Casimir bounds for Cr₃Gd₂ as an open chain of 5

Sites 1, 3, 5 are Cr³⁺ (s = 3/2); sites 2, 4 are Gd³⁺ (s = 7/2). H = Σ J Sᵢ·Sⱼ over 4 bonds (model values, cm⁻¹):
J = 2 on 1–2, 2–3, 3–4, 4–5
Bound E₀, the lowest of its 4096 energies, by splitting H into solvable pieces.

Bounds are rounded outwards (lower ones down, upper ones up). Gaps, the slack and its shares come from the printed numbers.

If H is a sum of pieces, E₀ is at least the sum of their lowest eigenvalues. S(A) sums the spins on the sites A, so S(A)² = Σ s(s+1) + 2Σ Sᵢ·Sⱼ. Two such spins of sizes a and b, coupled to c (written a ⊗ b → c), have S(A)·S(B) = [c(c+1) − a(a+1) − b(b+1)]/2. Images are under (1 5)(2 4).

Minimizing each bond, E₀ ≥ −4×2×(3/2)×(7/2 + 1) = −54. That would need S₃·S(2,4) = −2×6.75 = −13.5, below its minimum −12.

A star is a site with some of its neighbours. A linear program shares the couplings among stars:
  2 S₃·S(2,4) ≥ −2×(3/2)×(7 + 1) = −24
  2 S₁·S₂ ≥ −2×(3/2)×(7/2 + 1) = −13.5; likewise S₄·S₅
So E₀ ≥ −24 − 2×13.5 = −51.

Any state's mean energy bounds E₀ from above. A collinear state with 2, 4 down satisfies every bond and gives −4×10.5 = −42. In a coupled state Sᵢ acts as gᵢS(A) (projection theorem), with g = 1 at first. Joining A to B adds the energy K times the product S(A)·S(B), where K = Σ J gᵢgⱼ over the bonds between them:
  S₄ with S₅, 7/2 ⊗ 3/2 → 2: product (6 − 15.75 − 3.75)/2 = −6.75, K = 2, energy −13.5; g scales by (15.75 − 6.75)/6 = 3/2 and −1/2.
  S₁ with S₂, 3/2 ⊗ 7/2 → 2: product (6 − 3.75 − 15.75)/2 = −6.75, K = 2, energy −13.5; g scales by (3.75 − 6.75)/6 = −1/2 and 3/2.
  S(1,2) with S(4,5), 2 ⊗ 2 → 4: product (20 − 6 − 6)/2 = 4, K = 0, energy 0; g scales by 1/2 and 1/2.
  S(1,2,4,5) with S₃, 4 ⊗ 3/2 → 5/2: product (8.75 − 20 − 3.75)/2 = −7.5, K = 2×2×(3/4) = 3, energy −22.5.
So E₀ ≤ −2×13.5 − 22.5 = −49.5, with S = 5/2.

method | certified E₀ | relative gap to −50.068
4 bonds | ≥ −54.000 | 7.9%
+ 3 stars | ≥ −51.000 | 1.9%
+ mixtures of S(A)², S(B)², S(A)·S(B) (<0.1 s) | ≥ −51.000 | 1.9%
SDP, ⟨O†O⟩ ≥ 0 for O linear in the spins (6 moments, <0.1 s) | ≥ −61.482 | 23%
SDP, O quadratic (37 moments, <0.1 s) | ≥ −50.099 | 0.062%
collinear | ≤ −42.000 | 16%
coupled | ≤ −49.500 | 1.1%
diagonalization (blocks ≤ 61, <0.1 s) | −50.069 to −50.068 | 0

Uncertified ⟨Sᵢ·Sⱼ⟩, averaged over images, in the ground state (coupled state in brackets): −6.67 (−6.75) on 1–2, −5.85 (−5.63) on 2–3. The last split's slack, −50.068 + 51 = 0.932, divides among its pieces by how far their means in that state (from unrounded correlations) exceed their minima:
piece | mean | minimum | share with images
2 S₃·S(2,4) | −23.40 | −24 | 64%
2 S₁·S₂ | −13.335 | −13.5 | 35%
Rounding makes the shares total 99%.

Diagonalization finds S = 5/2 for the ground state. It puts other total spins, led by 3/2, above −46.119, so at least 3.949 cm⁻¹ higher.